A parabolic quantum dot with Rashba coupling in a magnetic field

An electron in the continuum plane has H = ½π² + 4.5r² + 1.5(σ_xπ_y − σ_yπ_x) − 0.25σ_z, with π = p + 1.25(−y, x) for a field B = 2.5, Pauli matrices σ and ħ = m = e = 1. Enclose E, the second level with J = L_z + σ_z/2 = −1/2.

Bounds, including intermediate ones, are rounded outwards (lower ones down, upper ones up). Relative gaps and percentages come from the printed numbers.

The Fock–Darwin frequencies are Ω = √(9 + 1.5625) = 3.25 and Ω ± B/2 = 4.5 and 2. With n₊ and n₋ circular quanta, L_z = n₊ − n₋ and the energy is 3.25 + 4.5n₊ + 2n₋ − 0.25σ_z. The coupling raises n₊ while turning ↑ to ↓, with the squared element (1.5·4.5)²(n₊ + 1)/3.25 = (729/52)(n₊ + 1), and raises n₋ while turning ↓ to ↑, with (36/13)(n₋ + 1). The sector is a chain with energies aᵢ and bonds bᵢ from i to i + 1:
i | n₊, n₋, spin | aᵢ | bᵢ²
0 | 0, 0, ↓ | 3.5 | 36/13
1 | 0, 1, ↑ | 5 | 729/52
2 | 1, 1, ↓ | 10 | 72/13
3 | 1, 2, ↑ | 11.5 | 729/26
4 | 2, 2, ↓ | 16.5 | 108/13
5 | 2, 3, ↑ | 18 | 2187/52
6 | 3, 3, ↓ | 23 | 144/13
7 | 3, 4, ↑ | 24.5 | 729/13
8 | 4, 4, ↓ | 29.5 | 180/13
9 | 4, 5, ↑ | 31 | 3645/52

Cutting the chain gives upper bounds. For lower bounds, Cauchy–Schwarz trades each bond b of the tail for shifts −w and −b²/w of its two sites. If the tail then stays above ε, there are at most as many levels below ε as negative pivots dᵢ = aᵢ − ε − bᵢ²/dᵢ₊₁.

Keep 4 sites, with w alternating between 2.5 and 0.76 from b₃ on. Site 4 becomes 16.5 − 0.76 − (729/26)/2.5 ≥ 4.524, and site 5 becomes 18 − 2.5 − (108/13)/0.76 ≥ 4.568. Every two sites these rise by 0.89 and 2.9. At ε = 4.496:
  d₃ = 7.004 − 2.5 ≈ 4.504
  d₂ = 5.504 − (72/13)/4.504 ≈ 4.2743
  d₁ = 0.504 − (729/52)/4.2743 ≈ −2.7759
  d₀ = −0.996 + (36/13)/2.7759 ≈ 0.0016
With one negative pivot, E ≥ 4.496. The plain cut at ε = 4.568 has
  d₃ = 6.932
  d₂ = 5.432 − (72/13)/6.932 ≈ 4.63303
  d₁ = 0.432 − (729/52)/4.63303 ≈ −2.59393
  d₀ = −1.068 + (36/13)/2.59393 ≈ −0.00042
With two negative pivots, E ≤ 4.568.

Keep 8 sites, with w alternating between 2.3 and 0.58 from b₇ on. Site 8 becomes 29.5 − 0.58 − (729/13)/2.3 ≥ 4.5387290, and site 9 becomes 31 − 2.3 − (180/13)/0.58 ≥ 4.8273209. Every two sites these rise by 0.40 and 1.7. At ε = 4.4973517:
  d₇ = 20.0026483 − 2.3 ≈ 17.7026483
  d₆ = 18.5026483 − (144/13)/17.7026483 ≈ 17.87692706
  d₅ = 13.5026483 − (2187/52)/17.87692706 ≈ 11.150024039
  d₄ = 12.0026483 − (108/13)/11.150024039 ≈ 11.2575653945
  d₃ = 7.0026483 − (729/26)/11.2575653945 ≈ 4.5120155072
  d₂ = 5.5026483 − (72/13)/4.5120155072 ≈ 4.2751566104
  d₁ = 0.5026483 − (729/52)/4.2751566104 ≈ −2.776583795
  d₀ = −0.9973517 + (36/13)/2.776583795 ≈ 0.000000072
With one negative pivot, E ≥ 4.4973517. The plain cut at ε = 4.4973578 has
  d₇ = 20.0026422
  d₆ = 18.5026422 − (144/13)/20.002642 ≈ 17.9488692
  d₅ = 13.5026422 − (2187/52)/17.9488692 ≈ 11.1594477
  d₄ = 12.0026422 − (108/13)/11.1594477 ≈ 11.25818848
  d₃ = 7.0026422 − (729/26)/11.25818848 ≈ 4.51214725
  d₂ = 5.5026422 − (72/13)/4.51214725 ≈ 4.27518635
  d₁ = 0.5026422 − (729/52)/4.27518635 ≈ −2.776567084
  d₀ = −0.9973578 + (36/13)/2.776567084 ≈ −0.000000025
With two negative pivots, E ≤ 4.4973578.

In exact arithmetic, with gaps relative to the oscillator energy 3.25:
sites | first w | lower | upper | relative gap | seconds
2 | 3.6 | 4.4 | 6.1 | 0.52 | 0.04
3 | 1.3 | 4.48 | 4.69 | 0.065 | 0.04
4 | 2.5 | 4.496 | 4.568 | 0.022 | 0.05
5 | 0.75 | 4.4973 | 4.5039 | 0.0020 | 0.05
6 | 2.4 | 4.4973 | 4.4986 | 4.0e-4 | 0.04
8 | 2.3 | 4.4973517 | 4.4973578 | 1.9e-6 | 0.05
10 | 2.3 | 4.497351755 | 4.497351770 | 4.6e-9 | 0.05

The eigenstate's weights on sites 0 to 7 are about 0.57886, 0.20793, 0.15949, 0.04339, 0.00960, 6.4e-4, 8.4e-5 and 3.0e-6 (uncertified). They give ⟨σ_z⟩ ≈ −0.496. Second-order perturbation theory from site 1 gives 5 + (36/13)/1.5 − (729/52)/5 ≈ 4.042, which is below the best lower bound by 14% of 3.25.

The lowest level at six values of J:
J | without the coupling | lower | upper
3/2 | 7.5 | 4.02964 | 4.02965
1/2 | 3 | 0.89912 | 0.89913
−1/2 | 3.5 | 1.65960 | 1.65961
−3/2 | 5.5 | 3.01853 | 3.01854
−5/2 | 7.5 | 4.51820 | 4.51821
−7/2 | 9.5 | 6.09256 | 6.09258
Of these, J = 1/2 is the lowest. Any other J has n₊ ≥ 2 or n₋ ≥ 4, so its quanta carry at least 8. Completing squares with a share 0.6 of that energy absorbs the coupling, and leaves at least 3.25 + 0.4·8 + min(−0.25 − (81/26)/0.6, 0.25 − (18/13)/0.6) ≥ 1.007, so J = 1/2 is the ground state.